The least nuclear charge that holds nine bosons, three of charge −1, four of charge −2 and two of charge −4

In the continuum, bosons of unit mass, three of charge −1, four of charge −2 and two of charge −4, surround a fixed charge Z: H = Σ (pᵢ²/2 − Zqᵢ/rᵢ) + Σ qᵢqⱼ/rᵢⱼ, with qᵢ their charges' magnitudes. Bound Z*, the infimum of the Z at which the bottom E of its spectrum is an eigenvalue.

Bounds are rounded outwards (lower ones down, upper ones up). Gaps come from the printed bounds.

1. Lieb's argument. Let ψ be a normalizable ground state, and take the inner product of (H − E)ψ = 0 with rᵢψ, the weight being cut off far away if need be. The Hamiltonian without particle i is at least E, and the kinetic term is positive, as rp² + p²r > 0 by Hardy's inequality. So Σⱼ qᵢqⱼ⟨rᵢ/rᵢⱼ⟩ < Zqᵢ. Summed over any group, with rᵢ + rⱼ ≥ rᵢⱼ, this gives (Σq)² − Σq² < 2ZΣq. Taking in more and more of the particles:
Charge −4: Z > (8² − 2·16)/16 = 2
Charges −2 and −4: Z > (16² − (4·4 + 2·16))/32 = 6.5
All particles: Z > (19² − (3 + 4·4 + 2·16))/38 = 155/19 ≥ 8.15

2. Adding the last particle. Multiply a lowest state of the others by e^(−ζr), whose normalized density has a potential nowhere above ζ. Symmetry needn't be imposed, as the lowest energy is always bosonic. The energy changes by at most ζ²/2 − (Z − 18)ζ for a charge −1, ζ²/2 − 2(Z − 17)ζ for a charge −2 and ζ²/2 − 4(Z − 15)ζ for a charge −4. For Z > 18 each can be negative, so E lies below every threshold, and is an eigenvalue by the HVZ theorem.

Result: 8.15 ≤ Z* ≤ 18. Relative to the charge that makes it neutral, 19, the gaps are 84.2% (charge −4), 60.5% (charges −2 and −4) and 51.8% (all particles).

At Z = 20, the best ζ in step 2 shows that removal costs I ≥ 2²/2 for a charge −1, 6²/2 for a charge −2 and 20²/2 for a charge −4. The Hamiltonian without particle i is then at least E + Iᵢ, and step 1 sharpens to Σ Iᵢ⟨rᵢ⟩ < ZΣq − Σ qᵢqⱼ, over pairs. That gives 6⟨r⟩₁ + 72⟨r⟩₂ + 400⟨r⟩₄ < 20·19 − 155 = 225, where the subscript is q. So the mean radii are below 37.5, 3.13 and 0.563.

Second case. Bosons of unit mass, three of charge −1, four of charge −2 and six of charge −4, surround a fixed charge Z: H = Σ (pᵢ²/2 − Zqᵢ/rᵢ) + Σ qᵢqⱼ/rᵢⱼ, with qᵢ their charges' magnitudes.

1. Lieb's argument.
Charge −4: Z > (24² − 6·16)/48 = 10
Charges −2 and −4: Z > (32² − (4·4 + 6·16))/64 = 14.25
All particles: Z > (35² − (3 + 4·4 + 6·16))/70 = 111/7 ≥ 15.85

2. Adding the last particle. The energy changes by at most ζ²/2 − (Z − 34)ζ for a charge −1, ζ²/2 − 2(Z − 33)ζ for a charge −2 and ζ²/2 − 4(Z − 31)ζ for a charge −4. For Z > 34 each can be negative, so E lies below every threshold, and is an eigenvalue by the HVZ theorem.

Result: 15.85 ≤ Z* ≤ 34. Relative to the charge that makes it neutral, 35, the gaps are 68.6% (charge −4), 56.4% (charges −2 and −4) and 51.9% (all particles).

At Z = 36, the best ζ in step 2 shows that removal costs I ≥ 2²/2 for a charge −1, 6²/2 for a charge −2 and 20²/2 for a charge −4. That gives 6⟨r⟩₁ + 72⟨r⟩₂ + 1200⟨r⟩₄ < 36·35 − 555 = 705, where the subscript is q. So the mean radii are below 118, 9.80 and 0.588.

Third case. Bosons of unit mass, four of charge −1, one of charge −2 and three of charge −4, surround a fixed charge Z: H = Σ (pᵢ²/2 − Zqᵢ/rᵢ) + Σ qᵢqⱼ/rᵢⱼ, with qᵢ their charges' magnitudes.

1. Lieb's argument.
Charge −4: Z > (12² − 3·16)/24 = 4
Charges −2 and −4: Z > (14² − (4 + 3·16))/28 = 36/7 ≥ 5.14
All particles: Z > (18² − (4 + 4 + 3·16))/36 = 67/9 ≥ 7.44

2. Adding the last particle. The energy changes by at most ζ²/2 − (Z − 17)ζ for a charge −1, ζ²/2 − 2(Z − 16)ζ for a charge −2 and ζ²/2 − 4(Z − 14)ζ for a charge −4. For Z > 17 each can be negative, so E lies below every threshold, and is an eigenvalue by the HVZ theorem.

Result: 7.44 ≤ Z* ≤ 17. Relative to the charge that makes it neutral, 18, the gaps are 72.2% (charge −4), 65.9% (charges −2 and −4) and 53.1% (all particles).

At Z = 19, the best ζ in step 2 shows that removal costs I ≥ 2²/2 for a charge −1, 6²/2 for a charge −2 and 20²/2 for a charge −4. That gives 8⟨r⟩₁ + 18⟨r⟩₂ + 600⟨r⟩₄ < 19·18 − 134 = 208, where the subscript is q. So the mean radii are below 26, 11.6 and 0.347.

Fourth case. Bosons of unit mass, four of charge −1, two of charge −2 and two of charge −4, surround a fixed charge Z: H = Σ (pᵢ²/2 − Zqᵢ/rᵢ) + Σ qᵢqⱼ/rᵢⱼ, with qᵢ their charges' magnitudes.

1. Lieb's argument.
Charge −4: Z > (8² − 2·16)/16 = 2
Charges −2 and −4: Z > (12² − (2·4 + 2·16))/24 = 13/3 ≥ 4.33
All particles: Z > (16² − (4 + 2·4 + 2·16))/32 = 53/8 ≥ 6.62

2. Adding the last particle. The energy changes by at most ζ²/2 − (Z − 15)ζ for a charge −1, ζ²/2 − 2(Z − 14)ζ for a charge −2 and ζ²/2 − 4(Z − 12)ζ for a charge −4. For Z > 15 each can be negative, so E lies below every threshold, and is an eigenvalue by the HVZ theorem.

Result: 6.62 ≤ Z* ≤ 15. Relative to the charge that makes it neutral, 16, the gaps are 81.25% (charge −4), 66.7% (charges −2 and −4) and 52.4% (all particles).

At Z = 17, the best ζ in step 2 shows that removal costs I ≥ 2²/2 for a charge −1, 6²/2 for a charge −2 and 20²/2 for a charge −4. That gives 8⟨r⟩₁ + 36⟨r⟩₂ + 400⟨r⟩₄ < 17·16 − 106 = 166, where the subscript is q. So the mean radii are below 20.8, 4.62 and 0.415.